Is there a gap in a qubit chain with the moves 0001 ↔ 0100, 0010 ↔ 1000 and 0101 ↔ 0110?

Each site of an infinite chain has the states |0⟩, |1⟩, and H = Σhᵢ, where hᵢ acts on 4 consecutive sites as 2P₁ + P₂ + P₃ + P₄, with orthogonal projectors on
P₁: |0001⟩ − |0100⟩
P₂: |0010⟩ − 2|1000⟩
P₃: |0101⟩ + 2|0110⟩
P₄: the span of |1010⟩, |1111⟩
Bound Δ, the infimum of the positive spectrum over all finite defects and domain walls between zero-energy states.

All bounds are rounded outwards (lower ones down, upper ones up). The percentage width comes from the printed bounds, as does the percentage after “at least”, which is rounded down.

The moves conserve the count N(1). Up to period 3, the repeating pattern on which no term acts is 0.

Upper bounds. H maps a finite defect in such patterns only to other shapes and positions of it, and any positive level among these is at least Δ (z is the Bloch phase per step, tried at ±1). A search of hundreds of defects for low levels gave this example:
- …000 1 000… only hops, in steps of 2. On it 5H = 15 − 7z − 7z⁻¹. At z = 1 this is 1/5.

On 5 sites, h₁+h₂ splits the strings on which it acts into connected classes. Those with the lowest nonzero levels are:
00001 00100 10000: [[5,−5,0], [−5,6,−2], [0,−2,4]]/5, characteristic polynomial x(5x² − 15x + 9), eigenvalues 0, (15 − 3√5)/10, (15 + 3√5)/10
00010 01000: [[6,−7], [−7,9]]/5, characteristic polynomial 5x² − 15x + 1, eigenvalues (15 − √205)/10, (15 + √205)/10
00101 00110 10001 10100: [[2,2,−2,0], [2,4,0,0], [−2,0,9,−5], [0,0,−5,10]]/5, characteristic polynomial 25x⁴ − 125x³ + 179x² − 82x + 4, eigenvalues 0.0552, 0.857, 1.15, 2.93
01010 01100 (and 1 more with this spectrum): [[6,2], [2,4]]/5, characteristic polynomial 5x² − 10x + 4, eigenvalues (5 − √5)/5, (5 + √5)/5
01011 01101 (and 1 more with this spectrum): [[1,2], [2,4]]/5, eigenvalues 0, 1
01111 (and 2 more with this spectrum): 1

On 7 sites, h₁+h₂+h₃+h₄ has these lowest classes:
0000001 0000100 0010000 1000000: [[5,−5,0,0], [−5,11,−7,0], [0,−7,10,−2], [0,0,−2,4]]/5, characteristic polynomial 25x⁴ − 150x³ + 241x² − 111x + 4, eigenvalues 0.0393, 0.726, 1.50, 3.73
0000010 0001000 0100000: [[6,−7,0], [−7,15,−7], [0,−7,9]]/5, characteristic polynomial 25x³ − 150x² + 181x − 15, eigenvalues 0.0894, 1.53, 4.38
the 9 strings connected to 0000011: eigenvalues 0.0959, 0.582, 0.944, 1.52, …
the 13 strings connected to 0001011: eigenvalues 0.135, 0.309, 0.447, 0.682, …
0010111 0011011 1000111 1010011 (and 2 more with this spectrum): [[2,2,−2,0], [2,4,0,0], [−2,0,9,−5], [0,0,−5,10]]/5, characteristic polynomial 25x⁴ − 125x³ + 179x² − 82x + 4, eigenvalues 0.0552, 0.857, 1.15, 2.93
0101011 0101101 0101110 0110011 0110101 0110110: [[7,2,0,2,0,0], [2,5,0,0,2,0], [0,0,1,0,0,2], [2,0,0,4,0,0], [0,2,0,0,10,2], [0,0,2,0,2,8]]/5, characteristic polynomial 3125x⁶ − 21875x⁵ + 58125x⁴ − 73125x³ + 43970x² − 11020x + 672, eigenvalues 0.0872, 0.488, 0.823, 1.47, …
1110010 1111000: [[1,−2], [−2,9]]/5, characteristic polynomial 5x² − 10x + 1, eigenvalues (5 − 2√5)/5, (5 + 2√5)/5

Lower bounds. Let εₘ be the least nonzero level of m consecutive terms with open ends. Terms more than 3 apart commute, so their products are ≥ 0, and ‖h‖ ≤ 2. Squaring the block and adding its translates, as Knabe did, then gives Δ ≥ (mεₘ − 3² × 2)/(m − 3), which no length below makes positive. More flexibly, a semidefinite program makes Σᵢⱼhᵢhⱼ/(m − |i − j|) − γΣhᵢ/m + Y⊗1 − 1⊗Y ≥ 0 on the block, where Y acts on the excited states of m − 1 terms, within each class of strings that they connect. Over all translates Y cancels and only distant products are missing, so H² ≥ γH and Δ ≥ γ.
m | largest matrix | εₘ ≥ | in the class of | unknowns in Y | γ | seconds
4 | 13 | 0.0393 | 0000001 | 104 | fails (≈ −0.86) | 0.1
5 | 34 | 0.0551 | 10010111 | 416 | fails (≈ −0.36) | 0.2
6 | 78 | 0.0551 | 110010111 | 1752 | 0.0932 | 3
7 | 152 | 0.0667 | 0000000001 | 7601 | 0.1921 | 100
8 | 292 | 0.0654 | 00000000001 | – | not run | 0.4

What mattered at m = 6. Each version of that inequality is limited by a worst block state (uncertified), whose products at distance 0, 1, … add up to about the best γ, in units of its energy. With Y = 0 it has <1, 52, 6, 13, 28, 1% of its energy on successive terms, whereas Y forces equal shares.
version | % of its energy in the leading parts of h | products by distance | γ
Y = 0 | P₁: 89, P₂: 6, P₃: 5, the rest: <1 | 1.893, −0.457, −0.461, −2.006, 0.039, ≈0 | none
no products beyond distance 3 | P₃: 28, P₂: 26, P₄: 25, P₁: 21 | 1.211, −0.272, −0.200, −0.982 | none
full | P₃: 39, P₂: 28, P₄: 18, P₁: 15 | 1.1556, −0.3451, −0.0254, −0.8748, 0.1707, 0.0122 | 0.0932

So 0.1921 ≤ Δ ≤ 1/5, a width of 4.0% of the upper bound. The level ε₈ ≤ 0.0655, with <1, 5, 13, 12, 17, 26, 25, 2% of its energy on successive terms, lies at least 65% below Δ: the ends put it inside the bulk gap.